Ground state of 9 particles with the Coulomb repulsion 1/r on an oblate spheroid

9 identical classical particles lie on the spheroid ρ² + (z/0.5)² = 1 (ρ is the distance from the z axis). Each of the 36 pairs adds v = 1/r, with r the straight-line distance. Enclose the lowest energy E₀ over all configurations.

Bounds are rounded outwards (lower ones down, upper ones up). Gaps come from the printed bounds, and shares of the gap are rounded so that they add up.

The tangent in r² at r = 1.5 gives v ≥ 1 − 0.14815r² (rounded outwards). All points lie in a ball of squared radius 1, so Σ_pairs r² ≤ 81, and E₀ ≥ 23.99. A regular 9-gon at ρ = 1 has the distances 0.684, 1.286, 1.732, 1.97. Unrounded, they give v = 1.4619, 0.77786, 0.57735, 0.50771, so E₀ ≤ 29.924.

The best of 600 numerical descents (point group C8v), with its particles grouped by place on the meridian, and with distances and energies from the unrounded positions:
particles | ρ | z | azimuths φ (°) | nearest r | Σv within
1 | 0 | 0.5 | – | 1.129 | 0
8 | 0.999 | −0.026 | 0 45 90 135 180 225 270 315 | 0.764 | 22.46943
Pairs between rows add 7.08768. The total, verified and rounded up, gives E₀ ≤ 29.5572.

Let K(x, x′) = Σ_m K_m(s, s′) cos m(φ − φ′), s being the place on the meridian. If each K_m is a positive semidefinite form in a few functions of s, then Σ_ij K, with i = j included, is a sum of squares. Subtracting it and sharing the one-body terms among the pairs gives E₀ ≥ 36 min [v − 2K(x, x′) + W(x) + W(x′)] with W = −K(x, x)/8. With functions adapted to the trial configuration above, a semidefinite program picks K at sampled positions, and the minimum is then bounded rigorously on small cells that cover all positions. Its dual, the relaxed optimum, is a pair distribution that no configuration need have. The table gives its (uncertified) particle count and mean z in zones cut midway between the rows above, omitting zones with under 0.01 and merging neighbours whose means nearly coincide. Gaps are relative to 9a|v′(a)| = 11.8, with a = 0.764 the median nearest distance.
functions for m = 0, 1, … | relaxed optimum | lower bound | gap | seconds
2 1 1 | 9 at ≈0 | 26.85 | 23% | 4.7
4 2 1 1 | 9 at ≈0 | 28.39 | 9.9% | 4.7
6 3 3 2 1 1 | 0.58 at 0.5, 8.42 at −0.03 | 29.4846 | 0.62% | 4.9
8 5 4 4 3 2 1 1 1 | 0.62 at 0.5, 8.38 at −0.04 | 29.5434 | 0.12% | 5.6
10 8 7 6 5 4 3 3 2 2 1 1 | 0.62 at 0.5, 8.38 at −0.04 | 29.5464 | 0.092% | 6.7

A harmonic costs nothing on a thin ring where its own sum vanishes. On the trial's largest row, the unrounded angles give Σ_ij cos m(φ − φ′) = 0, 0, 0, 0, 0, 0, 0, 64, 0, 0, 0 for m = 1 to 11. Of the best kernel's gap of 0.0108 (with shares from unrounded values), 67% is the trial's Σ_ij K, led by m = 0 (67%). Passing from sampled positions to whole cells loses 10%, and the rest is pairs above the minimum.

The number n of particles with z > 0.5 cos(7π/32) ≈ 0.387 is 1 in the trial and 0.62 in the best kernel's relaxed optimum. Once n is fixed, pairs with two, one or no particles there can have separate minima. For n = 1 a new kernel gives 8 × 0.8518032 + 28 × 0.8121189 ≥ 29.5537. One more kernel is made for n = 0 and one for n = 2 to 9 together (39 s in all), and each n takes the best bound from any kernel, the earlier ones included:
n | E, at least
0 | 29.5558
1 | 29.5537
2 | 29.9820
3 | 30.3901
4 to 9 | 30.7394
Bounds above 29.5572 rule out all but n = 0 and 1 for a ground state. In all, 29.5537 ≤ E₀ ≤ 29.5572, a gap of 0.030% against the tangent's 47%.